H₄³⁺ as an irregular planar cluster: a lower bound from the local energy of a combination of Slater functions

An electron moves around these fixed nuclei, with positions (x, y, z) in bohr:
  1: charge 1 at (1.1, 0.1, 0)
  2: charge 1 at (0, 0.6, 0)
  3: charge 1 at (−1.1, 0.1, 0)
  4: charge 1 at (0, −0.7, 0)
E is the ground-state energy. In atomic units, without the constant repulsion between the nuclei, H = −∇²/2 + V, where V is the sum over the nuclei of −(charge)/(distance from the nucleus). Write Δ for ∇².
A variational calculation with many Gaussians gives E ≈ −2.9782 (computed). The task is to prove a lower bound without a basis set.

Terms that are alike share a coefficient, and are written as sums:
  Σ is over all the nuclei
  Σ_C is over nucleus 4
  Σ_K is over the pairs (1, 2) and (3, 2), 1.2 apart
  Σ_L is over the pair (2, 4), 1.3 apart
  Σ_M is over the pairs (1, 4) and (3, 4), 1.4 apart
  Σ_T is over the triples (1, 2, 4) and (3, 2, 4)
Inside a sum, a, b and d are the electron's distances from the first, second and third nucleus. So |∇a| = 1 and Δa = 2/a, and c = ∇a·∇b is the cosine of the angle between the directions to the two nuclei. Also r² = x² + y² + z².

For a positive function P, which may have cusps but no kink across a surface, the local energy of φ = P is
  W = Hφ/φ = V − ΔP/(2P).
For any state ψ, integration by parts gives ⟨ψ|H − W|ψ⟩ = ∫|∇ψ − ψ∇φ/φ|²/2 ≥ 0, so E ≥ inf W (Barta's inequality). If P is a linear combination of fixed functions, W ≥ a given bound is one linear constraint on the coefficients for each point, so the best bound comes from linear programs, and needs no integrals. Only a few constraints are active. Adding a multiple of f to P changes W at the rate ((V − W)f − Δf/2)/P. The sum of these rates, weighted by the active constraints' Lagrange multipliers, is the rate at which the best bound starts to change, so it gives the coefficient's sign. The exception is an f that outgrows P far away, as a negative coefficient would then make P negative. Limits are for ε → 0⁺. Where W diverges, the constraint is that its leading coefficient is not negative, and the rates are those of that coefficient. The rates use the printed coefficients. Multipliers and optimized values are only computed. The multipliers add up to 1, apart from those where W diverges, and negligible ones are left out. “Proved” means that P > 0 and W ≥ the bound were verified for all configurations by interval arithmetic on boxes, with 1/r as a coordinate far away, and with each pole bounded through its coefficient. Proved bounds are rounded down, and the gaps and their percentages come from the bounds and E as printed.

Far away, W tends to −k²/2 if P falls off as exp(−kr), so the bound can only approach E if k ≤ √(−2E) ≈ 2.44. Start with equal orbitals on all the nuclei, P = Σ(exp(−2.1a)). At a nucleus, W has a pole with coefficient 2.1/P minus the charge. For one nucleus of each kind:
  nucleus 1: P ≈ 1.146, coefficient 0.832
  nucleus 2: P ≈ 1.223, coefficient 0.717
  nucleus 4: P ≈ 1.180, coefficient 0.780
No pole is negative, and E ≥ −4.23 is proved, which leaves a gap of 1.3 to the computed E. W is lowest at (0.2, 0, 0), 0.63 from nucleus 2, which is constraint (1).

Each new term comes from a scan of simple ones, with exponents and constants sized from the variational calculation. Every candidate in turn is added, with all the coefficients roughly optimized, and is set aside if that fails or makes them very large. One of the rest is picked by how close its bound comes to the computed E, with a penalty for a long formula. The other candidates shown are sampled afterwards, favouring those that gain, but leaving out any that beat it or nearly tie. Pairs of the candidates shown are tried too, though some may be skipped. A pair is kept only if it looks clearly better than those tried that include the term picked and have no tiny coefficient. The search also tries dropping a term that it added earlier. These tries are reported only when they are adopted.

Round 1. About 130 candidates are tried for a term βf, including these:
  f = Σ_M(b² exp(−2.1a)), Δf = Σ_M((6 − 4.2b²/a + 4.41b² − 8.4bc) exp(−2.1a)). It outgrows P far away, so β ≥ 0.
  f = Σ_K((a − b) exp(−2.1a)), Δf = Σ_K((2/a − 4.2(a − b)/a − 2/b + 4.2(c − 1) + 4.41(a − b)) exp(−2.1a)).
  f = exp(−3√(2 + r²)), Δf = (9r²/(2 + r²) + 3r²/((2 + r²)√(2 + r²)) − 9/√(2 + r²)) exp(−3√(2 + r²)).
  f = Σ_T(exp(−0.7a − 0.7b − 0.7d)).
  f = Σ_L(exp(−2.1a)/(1 + b)), Δf = Σ_L((−4.2/(a(1 + b)) + 4.41/(1 + b) − 2/(b(1 + b)²) + 4.2c/(1 + b)² + 2/(1 + b)³) exp(−2.1a)).
With all the coefficients optimized again:
  f | rate at (1) | best β | bound
  Σ_M(b² exp(−2.1a)) | −1.2 | no gain (meaning under about 1% of what is left to gain)
  Σ_K((a − b) exp(−2.1a)) | 0.74 | 0.41 | −4.01
  exp(−3√(2 + r²)) | 0.048 | 68 | −3.40
  Σ_T(exp(−0.7a − 0.7b − 0.7d)) | 0.95 | 5.1 | −3.19
  Σ_L(exp(−2.1a)/(1 + b)) | 0.43 | 3.0 | −3.96
Keep Σ_T(exp(−0.7a − 0.7b − 0.7d)), so that P = Σ(exp(−2.1a)) + β Σ_T(exp(−0.7a − 0.7b − 0.7d)).
With β = 5, E ≥ −3.19 is proved, which leaves a gap of 0.21.
At the optimum, the active constraint is:
  (1) (0.5, 0.8, 0), 0.54 from nucleus 2: multiplier 1

Round 2. About 120 candidates are tried for a term γf, including these:
  f = Σ_C(exp(−3a)), Δf = Σ_C((9 − 6/a) exp(−3a)).
  f = Σ_K(exp(−0.42a − 1.68b)), Δf = Σ_K((−0.84/a − 3.36/b + 0.1764(17 + 8c)) exp(−0.42a − 1.68b)).
  f = Σ_T(abd exp(−0.7a − 0.7b − 0.7d)). It outgrows P far away, so γ ≥ 0.
  f = Σ_L((b² − a²) exp(−3b)), Δf = Σ_L((6a²/b − 18b − 9a² + 12ac + 9b²) exp(−3b)).
  f = Σ_M(exp(−0.42a − 1.68b)), Δf = Σ_M((−0.84/a − 3.36/b + 0.1764(17 + 8c)) exp(−0.42a − 1.68b)).
With all the coefficients optimized again:
  f | rate at (1) | best γ | bound
  Σ_C(exp(−3a)) | −0.021 | −0.23 | −3.185
  Σ_K(exp(−0.42a − 1.68b)) | 0.28 | 0.60 | −3.115
  Σ_T(abd exp(−0.7a − 0.7b − 0.7d)) | −0.19 | no gain
  Σ_L((b² − a²) exp(−3b)) | −0.0028 | no gain
  Σ_M(exp(−0.42a − 1.68b)) | −0.080 | −0.33 | −3.165
Keep Σ_K(exp(−0.42a − 1.68b)), so that P = Σ(exp(−2.1a)) + β Σ_T(exp(−0.7a − 0.7b − 0.7d)) + γ Σ_K(exp(−0.42a − 1.68b)).
With γ = 0.6 and β = 6, E ≥ −3.116 is proved, which leaves a gap of 0.14.
At the optimum, the active constraints are:
  (1) (0.9, 0.7, 0), 0.63 from nucleus 1: multiplier 0.82
  (2) (0, −0.9, 0.4), 0.45 from nucleus 4: multiplier 0.18

Round 3. So far k = 2.1. Try other values in P = Σ(exp(−ka)) + β Σ_T(exp(−ka/3 − kb/3 − kd/3)) + γ Σ_K(exp(−0.2ka − 0.8kb)), with k/3 rounded up to two digits, optimizing the coefficients for each:
  k = 1.7: −3.437
  k = 1.9: −3.176
  k = 2.1: −3.115
  k = 2.2: −3.177
  k = 2.4: −3.394
So k stays at 2.1.

Round 4. About 120 candidates are tried for a term δf, including these:
  f = Σ_L(exp(−1.05a − 1.05b)/(a + b)), Δf = Σ_L((−2.1/(a(a + b)) − 2.1/(b(a + b)) + 2.205(1 + c)/(a + b) − 2/(a(a + b)²) − 2/(b(a + b)²) + 4.2(1 + c)/(a + b)² + 4(1 + c)/(a + b)³) exp(−1.05a − 1.05b)).
  f = Σ_L(exp(−2.1a − 1.05b)), Δf = Σ_L((−4.2/a − 2.1/b + 1.1025(5 + 4c)) exp(−2.1a − 1.05b)).
  f = Σ_T((a + b + d) exp(−0.7a − 0.7b − 0.7d)). It outgrows P far away, so δ ≥ 0.
  f = Σ_K((a + b) exp(−1.05a − 1.05b)), Δf = Σ_K((2/a − 2.1(a + b)/a + 2/b − 2.1(a + b)/b − 4.2(1 + c) + 2.205(1 + c)(a + b)) exp(−1.05a − 1.05b)). It outgrows P far away, so δ ≥ 0.
With all the coefficients optimized again:
  f | rates at (1), (2) | weighted sum | best δ | bound
  Σ_L(exp(−1.05a − 1.05b)/(a + b)) | −0.032, −0.040 | −0.033 | −0.83 | −3.088
  Σ_L(exp(−2.1a − 1.05b)) | −0.032, −0.024 | −0.031 | −1.4 | −3.071
  Σ_T((a + b + d) exp(−0.7a − 0.7b − 0.7d)) | 0.073, 0.033 | 0.066 | 0.11 | −3.112
  Σ_K((a + b) exp(−1.05a − 1.05b)) | 0.10, −0.13 | 0.059 | no gain
Keep Σ_L(exp(−2.1a − 1.05b)), so that P = Σ(exp(−2.1a)) + β Σ_T(exp(−0.7a − 0.7b − 0.7d)) + γ Σ_K(exp(−0.42a − 1.68b)) + δ Σ_L(exp(−2.1a − 1.05b)).
With δ = −1.4, γ = 0.5 and β = 6, E ≥ −3.074 is proved, which leaves a gap of 0.096.
At the optimum, the active constraints are:
  (1) (0, −0.8, 0.5), 0.51 from nucleus 4: multiplier 0.62
  (2) (0, 0.4, 0.5), 0.54 from nucleus 2: multiplier 0.38

Round 5. About 120 candidates are tried for a term ηf, including these:
  f = Σ_T(abd exp(−0.7a − 0.7b − 0.7d)). It outgrows P far away, so η ≥ 0.
  f = Σ_C(a² exp(−6a)), Δf = Σ_C((6 − 36a + 36a²) exp(−6a)).
  f = Σ_K(exp(−1.05a − 1.05b)), Δf = Σ_K((−2.1/a − 2.1/b + 2.205(1 + c)) exp(−1.05a − 1.05b)).
  f = Σ_C(a² exp(−3a)), Δf = Σ_C((6 − 18a + 9a²) exp(−3a)).
  f = Σ_M(ab exp(−1.5a − 1.5b)), Δf = Σ_M((2a/b + 2b/a − 6a − 6b + 2c + 4.5ab − 3ac − 3bc + 4.5abc) exp(−1.5a − 1.5b)).
  f = Σ_M(exp(−3a − 3b)), Δf = Σ_M((−6/a − 6/b + 18 + 18c) exp(−3a − 3b)).
With all the coefficients optimized again:
  f | rates at (1), (2) | weighted sum | best η | bound
  Σ_T(abd exp(−0.7a − 0.7b − 0.7d)) | −0.22, −0.18 | −0.20 | no gain
  Σ_C(a² exp(−6a)) | 0.039, −0.0031 | 0.023 | 1.1 | −3.055
  Σ_K(exp(−1.05a − 1.05b)) | −0.076, 0.022 | −0.039 | −0.057 | −3.070
  Σ_C(a² exp(−3a)) | 0.027, −0.0060 | 0.014 | 0.11 | −3.070
  Σ_M(ab exp(−1.5a − 1.5b)) | 0.031, −0.0033 | 0.018 | 0.26 | −3.068
  Σ_M(exp(−3a − 3b)) | −0.019, −0.0052 | −0.014 | −0.87 | −3.062
Keep Σ_C(a² exp(−6a)), so that P = Σ(exp(−2.1a)) + β Σ_T(exp(−0.7a − 0.7b − 0.7d)) + γ Σ_K(exp(−0.42a − 1.68b)) + δ Σ_L(exp(−2.1a − 1.05b)) + η Σ_C(a² exp(−6a)).
With η = 1, δ = −1.8, γ = 0.7 and β = 6.4, E ≥ −3.056 is proved, which leaves a gap of 0.078.

In all, P = Σ(exp(−2.1a)) + 6.4 Σ_T(exp(−0.7a − 0.7b − 0.7d)) + 0.7 Σ_K(exp(−0.42a − 1.68b)) − 1.8 Σ_L(exp(−2.1a − 1.05b)) + Σ_C(a² exp(−6a))
gives E ≥ −3.056. The gap is 2.6% of the binding energy, −E.